Pair creation of bosons on a graph of five sites and seven bonds

The a are boson annihilation operators. Enclose the lowest eigenvalue E₀ of
  (a) H = 12a₁†a₁ + 12a₂†a₂ + 12a₃†a₃ + 12a₄†a₄ + 8a₅†a₅ − (2a₁a₂ + 2a₁a₃ − a₁a₄ + 2a₂a₃ − a₂a₄ − a₃a₄ − 2a₄a₅ + h.c.)
  (b) H = 14a₁†a₁ + 8a₂†a₂ + 8a₃†a₃ + 8a₄†a₄ + 14a₅†a₅ + (2a₁a₂ + 2a₁a₃ + 2a₁a₄ + 2a₂a₃ + a₂a₄ + a₃a₄ + 2a₄a₅ + h.c.)
  (c) H = 18a₁†a₁ + 18a₂†a₂ + 18a₃†a₃ + 18a₄†a₄ + 10a₅†a₅ + (4a₁a₂ + 4a₁a₃ + a₁a₄ + a₂a₃ + a₂a₄ + a₃a₄ + 4a₄a₅ + h.c.)

Bounds are rounded outwards (lower ones down, upper ones up). Percentages come from the rounded numbers as printed.

(a) Write |A|² for A†A, and share each pair term between the squares of its two sites:
  |22a₁ − 2a₂† − 2a₃† + a₄†|² = 9 + 484a₁†a₁ + 4a₂†a₂ + 4a₃†a₃ + a₄†a₄ − (44a₁a₂ + 44a₁a₃ − 22a₁a₄ − 4a₃†a₂ + 2a₄†a₂ + 2a₄†a₃ + h.c.)
  |−2a₁† + 22a₂ − 2a₃† + a₄†|² = 9 + 4a₁†a₁ + 484a₂†a₂ + 4a₃†a₃ + a₄†a₄ − (44a₁a₂ − 4a₃†a₁ + 2a₄†a₁ + 44a₂a₃ − 22a₂a₄ + 2a₄†a₃ + h.c.)
  |−2a₁† − 2a₂† + 22a₃ + a₄†|² = 9 + 4a₁†a₁ + 4a₂†a₂ + 484a₃†a₃ + a₄†a₄ + (4a₂†a₁ − 44a₁a₃ − 2a₄†a₁ − 44a₂a₃ − 2a₄†a₂ + 22a₃a₄ + h.c.)
  |a₁† + a₂† + a₃† + 22a₄ + 2a₅†|² = 7 + a₁†a₁ + a₂†a₂ + a₃†a₃ + 484a₄†a₄ + 4a₅†a₅ + (a₂†a₁ + a₃†a₁ + 22a₁a₄ + 2a₅†a₁ + a₃†a₂ + 22a₂a₄ + 2a₅†a₂ + 22a₃a₄ + 2a₅†a₃ + 44a₄a₅ + h.c.)
  |a₄† + 7a₅|² = 1 + a₄†a₄ + 49a₅†a₅ + (7a₄a₅ + h.c.)
Subtracting these from H with weights 1/44, 1/44, 1/44, 1/44, 1/7 leaves R, where
  308R = −282 + 245a₁†a₁ + 245a₂†a₂ + 245a₃†a₃ + 243a₄†a₄ + 280a₅†a₅ − (35a₂†a₁ + 35a₃†a₁ − 28a₄†a₁ + 14a₅†a₁ + 35a₃†a₂ − 28a₄†a₂ + 14a₅†a₂ − 28a₄†a₃ + 14a₅†a₃ + h.c.).
Its quadratic part is diagonally dominant, hence nonnegative, so E₀ ≥ −141/154 ≥ −0.9156.

For an upper bound, take (16 + a₁†a₂† + a₁†a₃† − a₁†a₄† + a₂†a₃† − a₂†a₄† − a₃†a₄† − 2a₄†a₅†)|0⟩. With amplitudes v₀ and vᵢⱼ, pair couplings g and frequencies ω, the energy is 2v₀Σ gᵢⱼvᵢⱼ + Σ (ωᵢ + ωⱼ)vᵢⱼ² over the squared norm. So ⟨H⟩ = [32·(−13) + 24 + 24 + 24 + 24 + 24 + 24 + 20·4]/266 = −96/133 ≤ −0.7218.

Hence −0.9156 ≤ E₀ ≤ −0.7218, a gap of 27% of the trial energy's depth below the vacuum (at 0). Numerically (uncertified) E₀ ≈ −0.8491, so the upper bound has 66% of the slack.

(b) Take
  |26a₁ + 3a₂† + 3a₃† + 3a₄†|² = 27 + 676a₁†a₁ + 9a₂†a₂ + 9a₃†a₃ + 9a₄†a₄ + (78a₁a₂ + 78a₁a₃ + 78a₁a₄ + 9a₃†a₂ + 9a₄†a₂ + 9a₄†a₃ + h.c.)
  |a₁† + 14a₂ + 2a₃† + a₄†|² = 6 + a₁†a₁ + 196a₂†a₂ + 4a₃†a₃ + a₄†a₄ + (14a₁a₂ + 2a₃†a₁ + a₄†a₁ + 28a₂a₃ + 14a₂a₄ + 2a₄†a₃ + h.c.)
  |a₁† + 2a₂† + 14a₃ + a₄†|² = 6 + a₁†a₁ + 4a₂†a₂ + 196a₃†a₃ + a₄†a₄ + (2a₂†a₁ + 14a₁a₃ + a₄†a₁ + 28a₂a₃ + 2a₄†a₂ + 14a₃a₄ + h.c.)
  |a₁† + a₂† + a₃† + 14a₄ + a₅†|² = 4 + a₁†a₁ + a₂†a₂ + a₃†a₃ + 196a₄†a₄ + a₅†a₅ + (a₂†a₁ + a₃†a₁ + 14a₁a₄ + a₅†a₁ + a₃†a₂ + 14a₂a₄ + a₅†a₂ + 14a₃a₄ + a₅†a₃ + 14a₄a₅ + h.c.)
  |3a₄† + 26a₅|² = 9 + 9a₄†a₄ + 676a₅†a₅ + (78a₄a₅ + h.c.)
Subtracting these from H with weights 1/52, 1/28, 1/28, 1/28, 1/52 leaves R, where
  364R = −460 + 325a₁†a₁ + 236a₂†a₂ + 236a₃†a₃ + 212a₄†a₄ + 351a₅†a₅ − (39a₂†a₁ + 39a₃†a₁ + 26a₄†a₁ + 13a₅†a₁ + 76a₃†a₂ + 89a₄†a₂ + 13a₅†a₂ + 89a₄†a₃ + 13a₅†a₃ + h.c.).
Its quadratic part is diagonally dominant, hence nonnegative, so E₀ ≥ −115/91 ≥ −1.2638.

For an upper bound, take (14 − a₁†a₂† − a₁†a₃† − a₁†a₄† − 2a₂†a₃† − a₂†a₄† − a₃†a₄† − a₄†a₅†)|0⟩. So ⟨H⟩ = [28·(−14) + 22 + 22 + 22 + 16·4 + 16 + 16 + 22]/206 = −104/103 ≤ −1.0097.

Hence −1.2638 ≤ E₀ ≤ −1.0097, a gap of 25% of the trial energy's depth below the vacuum (at 0). Numerically E₀ ≈ −1.1681, so the upper bound has 62% of the slack.

(c) Take
  |34a₁ + 4a₂† + 4a₃† + a₄†|² = 33 + 1156a₁†a₁ + 16a₂†a₂ + 16a₃†a₃ + a₄†a₄ + (136a₁a₂ + 136a₁a₃ + 34a₁a₄ + 16a₃†a₂ + 4a₄†a₂ + 4a₄†a₃ + h.c.)
  |4a₁† + 34a₂ + a₃† + a₄†|² = 18 + 16a₁†a₁ + 1156a₂†a₂ + a₃†a₃ + a₄†a₄ + (136a₁a₂ + 4a₃†a₁ + 4a₄†a₁ + 34a₂a₃ + 34a₂a₄ + a₄†a₃ + h.c.)
  |4a₁† + a₂† + 34a₃ + a₄†|² = 18 + 16a₁†a₁ + a₂†a₂ + 1156a₃†a₃ + a₄†a₄ + (4a₂†a₁ + 136a₁a₃ + 4a₄†a₁ + 34a₂a₃ + a₄†a₂ + 34a₃a₄ + h.c.)
  |a₁† + a₂† + a₃† + 34a₄ + 5a₅†|² = 28 + a₁†a₁ + a₂†a₂ + a₃†a₃ + 1156a₄†a₄ + 25a₅†a₅ + (a₂†a₁ + a₃†a₁ + 34a₁a₄ + 5a₅†a₁ + a₃†a₂ + 34a₂a₄ + 5a₅†a₂ + 34a₃a₄ + 5a₅†a₃ + 170a₄a₅ + h.c.)
  |a₄† + 6a₅|² = 1 + a₄†a₄ + 36a₅†a₅ + (6a₄a₅ + h.c.)
Subtracting these from H with weights 1/68, 1/68, 1/68, 1/68, 1/4 leaves R, where
  68R = −114 + 35a₁†a₁ + 50a₂†a₂ + 50a₃†a₃ + 48a₄†a₄ + 43a₅†a₅ − (5a₂†a₁ + 5a₃†a₁ + 8a₄†a₁ + 5a₅†a₁ + 17a₃†a₂ + 5a₄†a₂ + 5a₅†a₂ + 5a₄†a₃ + 5a₅†a₃ + h.c.).
Its quadratic part is diagonally dominant, hence nonnegative, so E₀ ≥ −57/34 ≥ −1.6765.

For an upper bound, take (9 − a₁†a₂† − a₁†a₃† − a₄†a₅†)|0⟩. So ⟨H⟩ = [18·(−12) + 36 + 36 + 28]/84 = −29/21 ≤ −1.3809.

Hence −1.6765 ≤ E₀ ≤ −1.3809, a gap of 21% of the trial energy's depth below the vacuum (at 0). Numerically E₀ ≈ −1.6175, so the upper bound has 80% of the slack.